Temple and Lehmann bounds for the exponential well in the s wave

In the continuum in three dimensions, H = −∇² + V(r) (ħ = 1, mass ½), with V(r) = −150e^(−r). Bound the lowest level E with ℓ = 0, using N-term polynomials in r times r e^(−4r) or in r² times r e^(−6r²) as reduced radial functions. Errors are relative to the binding energy.

Bounds are rounded outwards (lower ones down, upper ones up), and Temple's parameter ρ is rounded down. Errors and the gap come from the printed numbers.

Temple's bound, E ≥ ⟨H⟩ − σ²/(ρ − ⟨H⟩) with σ² = ⟨H²⟩ − ⟨H⟩², follows from (H − E)(H − ρ) ≥ 0. It needs a ρ above ⟨H⟩ and no higher than the rest of this sector's spectrum. Interval arithmetic shows V ≥ −43.99 − 0.166656/sinh²(1.6r) − 87.870464 sech²(1.6r). That Pöschl–Teller potential, a constant plus α²s(s − 1)/sinh²(αr) − α²b(b + 1) sech²(αr) with α = 1.6, s = 0.93 and b = 5.38, adds −α²(b − s − 2n)² to that constant for n nodes. It therefore has its second level at −43.99 − (1.6·2.45)² ≈ −59.36, so take ρ = −60. For reference, node counting gives −91.63324 < E < −91.63323. The tables give the N-term Ritz upper bound, that state's variance and Temple bound, and Lehmann's lower bound. Brackets give errors from the middle of the node count's interval.

For u = r e^(−4r), Hu/u = 8/r − 16 − 150e^(−r). ⟨1/r⟩ = 4 and ⟨e^(−r)⟩ = 512/729 ≈ 0.702332, so ⟨H⟩ ≈ −89.3498. The square is 64/r² − 256/r + 256 − 2400e^(−r)/r + 4800e^(−r) + 22500e^(−2r), so ⟨H²⟩ ≈ 2048.0 − 1024.0 + 256.0 − 7585.2 + 3371.2 + 11520.0 ≈ 8586.0 and σ² ≈ 602.6. Temple subtracts 602.6/29.35 ≈ 20.53.
With u normalized and ru added, the matrices of 1, H and H² are S ≈ [[1, 0.375], [0.375, 0.1875]], H ≈ [[−89.3498, −33.1166], [−33.1166, −14.6074]] and G ≈ [[8586.01, 2839.48], [2839.48, 1227.5]]. From the unrounded entries, Ritz's equation is λ² + 139.158λ + 4447.08 ≈ 0. Lehmann's bound, the best Temple bound in the span, is the root below ρ of det(G − ρH − λ(H − ρS)), here λ² − 213.784λ − 28605.1 ≈ 0.
N | Ritz | its σ² | its Temple bound | Lehmann
1 | −89.3 (2.5%) | 603 | −109.9 (20%) | −109.9 (20%)
2 | −89.4 (2.4%) | 743 | −114.7 (25%) | −93.2 (1.7%)
3 | −90.90 (0.80%) | 136 | −95.4 (4.1%) | −91.86 (0.25%)
4 | −91.554 (0.086%) | 10.2 | −91.88 (0.27%) | −91.75 (0.13%)
6 | −91.612 (0.023%) | 20.4 | −92.26 (0.68%) | −91.701 (0.074%)
8 | −91.63189 (0.0015%) | 0.3294 | −91.6424 (0.010%) | −91.6366 (0.0037%)
At N = 8 (50 ms), the Ritz state's innermost 1% of probability carries 50% of σ², and its outermost 1% carries 27%. The node count's ρ = −57.8 would take Lehmann's bound to −91.6353 (0.0023%).

For u = r e^(−6r²), Hu/u = 36 − 144r² − 150e^(−r). ⟨r²⟩ = 1/8 = 0.125 and ⟨e^(−r)⟩ ≈ 0.72869848, so ⟨H⟩ ≈ −91.30477. The square is 1296 − 10368r² + 20736r⁴ − 10800e^(−r) + 43200r²e^(−r) + 22500e^(−2r), so ⟨H²⟩ ≈ 1296.000 − 1296.000 + 540.000 − 7869.944 + 3531.687 + 12160.401 ≈ 8362.144 and σ² ≈ 25.583. Temple subtracts 25.583/31.305 ≈ 0.8172.
Adding r²u gives S ≈ [[1, 0.125], [0.125, 0.0260417]], H ≈ [[−91.3048, −11.5128], [−11.5128, −1.99891]] and G ≈ [[8362.14, 1062.24], [1062.24, 165.165]]. From the unrounded entries, Ritz's equation is λ² + 143.850λ + 4796.66 ≈ 0. Lehmann's is λ² + 125.699λ + 3094.47 ≈ 0.
N | Ritz | its σ² | its Temple bound | Lehmann
1 | −91.304 (0.36%) | 25.6 | −92.13 (0.54%) | −92.13 (0.54%)
2 | −91.32 (0.34%) | 26.0 | −92.16 (0.57%) | −92.10 (0.51%)
3 | −91.611 (0.024%) | 4.45 | −91.76 (0.14%) | −91.75 (0.13%)
4 | −91.613 (0.022%) | 3.85 | −91.74 (0.12%) | −91.726 (0.10%)
6 | −91.6297 (0.0039%) | 1.19 | −91.668 (0.038%) | −91.666 (0.036%)
8 | −91.6321 (0.0012%) | 0.536 | −91.650 (0.018%) | −91.649 (0.017%)
At N = 8 (1 s), the Ritz state's innermost 1% of probability carries 40% of σ², and its outermost 1% carries 7%.

With ρ = −60, the tables give at best −91.6366 ≤ E ≤ −91.6321, a gap of 0.0049%.